Closed-form bounds for a C₁₉H₁₃ radical with four hexagons in the Hubbard model

The molecule is C₁₉H₁₃, with the SMILES [CH2]c1cccc2c3ccccc3c3ccccc3c12. Its 19 carbons, numbered in that order, have one π orbital each, and the 22 bonds are 1–2–…–19, 2–19, 6–19, 7–12 and 13–18. The Hamiltonian is H = −t Σ hᵢⱼ + U Σ nᵢ↑nᵢ↓, where hᵢⱼ = Σσ (c†ᵢσ cⱼσ + h.c.) hops along a bond. Here t = 1 and U = 3, so energies are in units of t.

We bracket E₀, the lowest energy of this finite lattice model with 19 π electrons, from the bond graph and its spectrum. Working figures are rounded, while bounds come from interval arithmetic.

Bounds are rounded outwards (lower ones down, upper ones up), and working figures to the nearest. Gaps and percentages come from the printed bounds, and a percentage after “at least” is rounded down.

The graph is bipartite, with the 10 atoms 1, 3, 5, 7, 9, 11, 13, 15, 17 and 19 on one sublattice and nine on the other, so by Lieb's theorem the ground state has spin 1/2. Its adjacency matrix A has one zero eigenvalue, and the others are ±x, where y = x² solves y⁹ − 22y⁸ + 199y⁷ − 970y⁶ + 2803y⁵ − 4972y⁴ + 5400y³ − 3450y² + 1173y − 162 = 0. So x = 2.5489, 2.0390, 1.9696, 1.4142, 1.3362, 1.2856, 1, 0.7482 and 0.6840. Dropping the repulsion gives E₀ ≥ −2Σx ≥ −26.052.

At half filling the repulsion equals 1.5Σ(nᵢ − 1)². Give each atom all of its repulsion and half of each hop. Its d neighbours act as one orbital with hopping √d/2, so that star's lowest energy is 0.75 − √(0.5625 + d). With one of degree 1, 11 of degree 2 and seven of degree 3, E₀ ≥ −0.5000 − 11×0.8508 − 7×1.1375 = −17.8213.

Langer and Mattis's bound splits H − 14.25 by spin, into two copies of Tσ + 0.75Σsᵢ(nᵢσ − ½), where Tσ is one spin's hopping and sᵢ = 2nᵢ,−σ − 1 = ±1 is conserved. With s the diagonal matrix of those signs, each is at least −½tr√(A² + 0.5625 − 0.75(As + sA)). Changing sign on one sublattice reverses only the last term, so by concavity it can be dropped:
E₀ ≥ 14.25 − tr√(A² + 0.5625) ≈ 14.25 − 2(2.6570 + 2.1726 + 2.1076 + 1.6008 + 1.5323 + 1.4884 + 1.2500 + 1.0594 + 1.0151) − 0.75 = −16.2664, and the certified bound is E₀ ≥ −16.267.

For upper bounds, let the two spins fill the negative levels of −A with opposite staggered potentials ±Δ. At Δ = 0.8, with ω = √(x² + Δ²), each eigenvalue ±x contributes −x²/ω to the hopping energy and Δ/ω to the total staggered moment.

x | eigenvalues | ω | x²/ω | Δ/ω
2.5489 | 2 | 2.6715 | 2.4319 | 0.2995
2.0390 | 2 | 2.1903 | 1.8982 | 0.3652
1.9696 | 2 | 2.1259 | 1.8248 | 0.3763
1.4142 | 2 | 1.6248 | 1.2309 | 0.4924
1.3362 | 2 | 1.5574 | 1.1464 | 0.5137
1.2856 | 2 | 1.5142 | 1.0915 | 0.5283
1.0000 | 2 | 1.2806 | 0.7809 | 0.6247
0.7482 | 2 | 1.0954 | 0.5110 | 0.7303
0.6840 | 2 | 1.0525 | 0.4445 | 0.7601
0.0000 | 1 | 0.8000 | 0.0000 | 1.0000

The hopping energy is −22.7202, and the moment per atom is m = 0.54637. Each atom's double occupancy is (1 − mᵢ²)/4, and uneven moments only lower the total, so this spin-density wave's repulsion is at most 14.25(1 − m²) ≈ 9.9961, and E₀ ≤ −12.724. A self-consistent unrestricted determinant reaches −12.795, with |n↑ − n↓| = 0.82 (1), 0.61 (3), 0.60 (5), 0.58 (8, 11, 14, 17), 0.57 (4), 0.56 (9, 10, 15, 16), 0.50 (19), 0.48 (2, 6) and 0.47 (7, 12, 13, 18) on the atoms in brackets.

A product of singlets puts the six-electron ground state on the hexagons {2, 3, 4, 5, 6, 19}, {7, 8, 9, 10, 11, 12} and {13, 14, 15, 16, 17, 18} (at most −4.4333 each), and leaves one electron on atom 1. The other four bonds average to zero, so E₀ ≤ −13.299.

With the product of singlets, −16.267 ≤ E₀ ≤ −13.299, a gap of 22% of that state's binding energy from separate atoms. A matrix-product state of bond dimension 200 reaches −14.786, so at least 50% of that gap is on the upper side. Redoing the closed-form constructions at other U gives:

U | E₀ ≥ | ≤ spin-density wave | ≤ product of singlets | gap to the best of these
0.5 | −23.918 | −23.683 | −21.825 | 0.99%
1 | −22.009 | −21.323 | −19.803 | 3.2%
2 | −18.801 | −16.665 | −16.228 | 13%
4 | −14.245 | −10.089 | −11.006 | 29%
8 | −9.242 | −5.370 | −6.144 | 50%
16 | −5.207 | −2.733 | −3.180 | 64%